Local energies for the Ising model in a tilted field on an open chain of four sites

The bonds ⟨ij⟩ are 1–2, 2–3, 3–4. With Pauli matrices, H = Σ J ZᵢZⱼ − Σ h Xᵢ − Σ b Zᵢ. Enclose the lowest eigenvalue E₀ for
  (a) J = −3; h = 2; b = 1
  (b) J = 1; h = 1; b = 2

Bounds are rounded outwards (lower ones down, upper ones up). Percentages come from the rounded numbers as printed.

(a) No off-diagonal element is positive, so by Perron–Frobenius some ground state is nonnegative and has every symmetry. Up to the site permutation (1 4)(2 3), the amplitudes (with their weights) are ψ₁ on ↑↑↑↑ (1), ψ₂ on ↓↑↑↑ (2), ψ₃ on ↑↓↑↑ (2), ψ₄ on ↓↓↑↑ (2), ψ₅ on ↓↑↓↑ (2), ψ₆ on ↓↑↑↓ (1), ψ₇ on ↑↓↓↑ (1), ψ₈ on ↓↓↓↑ (2), ψ₉ on ↓↓↑↓ (2), ψ₁₀ on ↓↓↓↓ (1). The weight w counts the configurations that share an amplitude. H is symmetric for the squared norm Σ wψ², and ⟨H⟩ = Σ wψ(Hψ)/Σ wψ². On the amplitudes, H acts as
  (Hψ)₁ = −13ψ₁ − 4ψ₂ − 4ψ₃
  (Hψ)₂ = −2ψ₁ − 5ψ₂ − 2ψ₄ − 2ψ₅ − 2ψ₆
  (Hψ)₃ = −2ψ₁ + ψ₃ − 2ψ₄ − 2ψ₅ − 2ψ₇
  (Hψ)₄ = −2ψ₂ − 2ψ₃ − 3ψ₄ − 2ψ₈ − 2ψ₉
  (Hψ)₅ = −2ψ₂ − 2ψ₃ + 9ψ₅ − 2ψ₈ − 2ψ₉
  (Hψ)₆ = −4ψ₂ + 3ψ₆ − 4ψ₉
  (Hψ)₇ = −4ψ₃ + 3ψ₇ − 4ψ₈
  (Hψ)₈ = −2ψ₄ − 2ψ₅ − 2ψ₇ − ψ₈ − 2ψ₁₀
  (Hψ)₉ = −2ψ₄ − 2ψ₅ − 2ψ₆ + 5ψ₉ − 2ψ₁₀
  (Hψ)₁₀ = −4ψ₈ − 4ψ₉ − 5ψ₁₀
The row sums are −21, −13, −7, −11, 1, −5, −5, −9, −3, −13, so E₀ ≥ −21 (Gershgorin).

For any positive ψ, the lowest level is a weighted average of the entry-by-entry ratios Hψ/ψ, as the overlap of ψ with that nonnegative ground state shows. So the least ratio is a lower bound (Barta), while ⟨H⟩ is an upper bound. ψ = (5, 2, 1, 1, 1, 1, 1, 1, 1, 1) gives Hψ = (−77, −26, −15, −13, −1, −9, −5, −9, −3, −13), with ratios −15.4, −13, −15, −13, −1, −9, −5, −9, −3, −13. The least gives E₀ ≥ −77/5 = −15.4, and ⟨H⟩ = (−385 − 104 − 30 − 26 − 2 − 9 − 5 − 18 − 6 − 13)/(25 + 8 + 2 + 2 + 2 + 1 + 1 + 2 + 2 + 1) = −13.

ψ = (19, 5, 3, 2, 1, 2, 1, 1, 1, 1) gives Hψ = (−279, −73, −43, −26, −11, −18, −13, −11, −7, −13), with ratios of about −14.68, −14.6, −14.33, −13, −11, −9, −13, −11, −7, −13. The least gives E₀ ≥ −279/19 ≥ −14.6843, and ⟨H⟩ = (−5301 − 730 − 258 − 104 − 22 − 36 − 13 − 22 − 14 − 13)/(361 + 50 + 18 + 8 + 2 + 4 + 1 + 2 + 2 + 1) = −6513/449 ≤ −14.5055.

Hence −14.6843 ≤ E₀ ≤ −14.5055, a gap of 12% of the trial energy's depth below the best unsymmetrized configuration (at −13). Numerically (uncertified) E₀ ≈ −14.5723, so the lower bound has 63% of the slack.

(b) Now
  (Hψ)₁ = −5ψ₁ − 2ψ₂ − 2ψ₃
  (Hψ)₂ = −ψ₁ − 3ψ₂ − ψ₄ − ψ₅ − ψ₆
  (Hψ)₃ = −ψ₁ − 5ψ₃ − ψ₄ − ψ₅ − ψ₇
  (Hψ)₄ = −ψ₂ − ψ₃ + ψ₄ − ψ₈ − ψ₉
  (Hψ)₅ = −ψ₂ − ψ₃ − 3ψ₅ − ψ₈ − ψ₉
  (Hψ)₆ = −2ψ₂ − ψ₆ − 2ψ₉
  (Hψ)₇ = −2ψ₃ − ψ₇ − 2ψ₈
  (Hψ)₈ = −ψ₄ − ψ₅ − ψ₇ + 5ψ₈ − ψ₁₀
  (Hψ)₉ = −ψ₄ − ψ₅ − ψ₆ + 3ψ₉ − ψ₁₀
  (Hψ)₁₀ = −2ψ₈ − 2ψ₉ + 11ψ₁₀
The row sums are −9, −7, −9, −3, −7, −5, −5, 1, −1, 7, so E₀ ≥ −9.

ψ = (5, 2, 4, 1, 2, 1, 2, 1, 1, 1) gives Hψ = (−37, −15, −30, −7, −14, −7, −12, −1, −2, 7), with ratios −7.4, −7.5, −7.5, −7, −7, −7, −6, −1, −2, 7. The least gives E₀ ≥ −15/2 = −7.5, and ⟨H⟩ = (−185 − 60 − 240 − 14 − 56 − 7 − 24 − 2 − 4 + 7)/(25 + 8 + 32 + 2 + 8 + 1 + 4 + 2 + 2 + 1) = −117/17 ≤ −6.8823.

ψ = (18, 7, 14, 3, 6, 3, 6, 2, 2, 1) gives Hψ = (−132, −51, −103, −22, −43, −21, −38, −6, −7, 3), with ratios of about −7.33, −7.29, −7.36, −7.33, −7.17, −7, −6.33, −3, −3.5, 3. The least gives E₀ ≥ −103/14 ≥ −7.3572, and ⟨H⟩ = (−2376 − 714 − 2884 − 132 − 516 − 63 − 228 − 24 − 28 + 3)/(324 + 98 + 392 + 18 + 72 + 9 + 36 + 8 + 8 + 1) = −3481/483 ≤ −7.2070.

Hence −7.3572 ≤ E₀ ≤ −7.2070, a gap of 6.8% of the trial energy's depth below the best unsymmetrized configuration (at −5). Numerically E₀ ≈ −7.2541, so the lower bound has 69% of the slack.